Sums of squares for the Kitaev–Heisenberg chain

Each cell n ∈ ℤ has two spins ½, with Pauli matrices (Xₙ, Yₙ, Zₙ) and (X′ₙ, Y′ₙ, Z′ₙ), and

H = Σₙ [2 (XₙX′ₙ + Y′ₙYₙ₊₁) + YₙY′ₙ + ZₙZ′ₙ + X′ₙXₙ₊₁ + Z′ₙZₙ₊₁].

Bound the ground-state energy per cell, e, by writing H as a constant plus squares.

Bounds are rounded outwards (lower ones down, upper ones up). Gaps come from the printed numbers.

Term by term, e ≥ −8. Anticommuting terms do better: (Z₁Z′₁ + X′₁X₂)² = 2, (Y₁Y′₁ + Z′₁Z₂)² = 2 and (2X₁X′₁ + 2Y′₁Y₂)² = 8, so e ≥ −√2 − √2 − √8 ≥ −5.657.

A square A†A has a nonnegative mean, and a Pauli string's lies in [−1, 1]. Write ≃ for equality once summed over translates.
A = 5 + 2X₁X′₁ + 2Y₁Y′₁ + Y′₁Y₂ + 2Z′₁Z₂ has A†A = 38 + 20X₁X′₁ + 20Y₁Y′₁ − 8Z₁Z′₁ − 4X′₁X₂ + 10Y′₁Y₂ + 20Z′₁Z₂ + 4Y₁Y₂.
B = 5 + X₁X′₁ + 2Z₁Z′₁ + 2X′₁X₂ + 2Y′₁Y₂ has B†B = 38 + 10X₁X′₁ − 4Y₁Y′₁ + 20Z₁Z′₁ + 20X′₁X₂ + 20Y′₁Y₂ − 8Z′₁Z₂ + 4X₁X₂.
C = X₁X′₁ − Y₁Y′₁ − X′₁X₂ + Y′₁Y₂ has C†C = 4 + 2Z₁Z′₁ + 2Z′₁Z₂ − 2X₁X₂ − 2Y₁Y₂.
The summand of H is then ≃ 0.0625 A†A + 0.0625 B†B + 0.125 C†C − 5.25 + 0.125 X₁X′₁ + 0.125 Y′₁Y₂, so e ≥ −5.25 − 0.125 − 0.125 = −5.5.

Matrix-product states of bond dimension χ give e ≤ −4.619 (χ = 2), −4.739 (χ = 4), −4.755 (χ = 8), −4.757 (χ = 16) and −4.758 (χ = 32). From its unrounded means, the best has ⟨A†A⟩ = 4.46, ⟨B†B⟩ = 4.46 and ⟨C†C⟩ = 0.707. With their weights these contribute 0.279 + 0.279 + 0.088 = 0.646 to its excess of about 0.742 over −5.5, and the leftover strings the rest. The best product state found has −3.000, which puts the correlation energy at about 1.758. Gaps to −4.758 below are fractions of that.

A semidefinite program finds the best squares built from all strings, of limited length, in a window of sites (ordered 1, 1′, 2, …), with leftover terms of H bounded by their size:

most factors | most sites spanned | window | strings | e ≥ | gap | time
1 | 1 | 4 | 13 | −8 | 184% | 0.01 s
1 | 1 | 12 | 37 | −8 | 184% | 0.01 s
2 | 2 | 4 | 40 | −5.359 | 34% | 0.01 s
2 | 2 | 10 | 112 | −4.903 | 8.2% | 0.07 s
2 | 3 | 6 | 100 | −5.024 | 15% | 0.05 s
3 | 3 | 4 | 112 | −5.359 | 34% | 0.03 s
3 | 3 | 6 | 208 | −5.012 | 14% | 0.2 s
2 | 3 | 10 | 184 | −4.890 | 7.5% | 0.4 s
3 | 3 | 8 | 304 | −4.899 | 8.0% | 2 s
3 | 4 | 6 | 397 | −5.012 | 14% | 0.5 s
4 | 4 | 6 | 640 | −5.012 | 14% | 2 s

So −4.890 ≤ e ≤ −4.758. The lower bound comes from the row (2, 3, 10), by a separate certificate that is not printed. The row (2, 2, 10) falls from −4.903 to −5.010 when the squares may not use Z′ₙ anywhere, −5.010 without Zₙ, −4.939 without XₙY′ₙ, −4.939 without YₙX′ₙ, −4.934 without X′ₙ, −4.934 without Xₙ, −4.933 without Yₙ and −4.933 without Y′ₙ. Other strings, which it uses no more than these, were not tested.

uncertified mean | best row's optimum | trial state
XₙX′ₙ | −0.637 | −0.618
Y′ₙYₙ₊₁ | −0.637 | −0.616
YₙY′ₙ | −0.625 | −0.616
ZₙZ′ₙ | −0.546 | −0.531
X′ₙXₙ₊₁ | −0.625 | −0.614
Z′ₙZₙ₊₁ | −0.545 | −0.530
XₙXₙ₊₁ | 0.320 | 0.293
YₙYₙ₊₁ | 0.320 | 0.293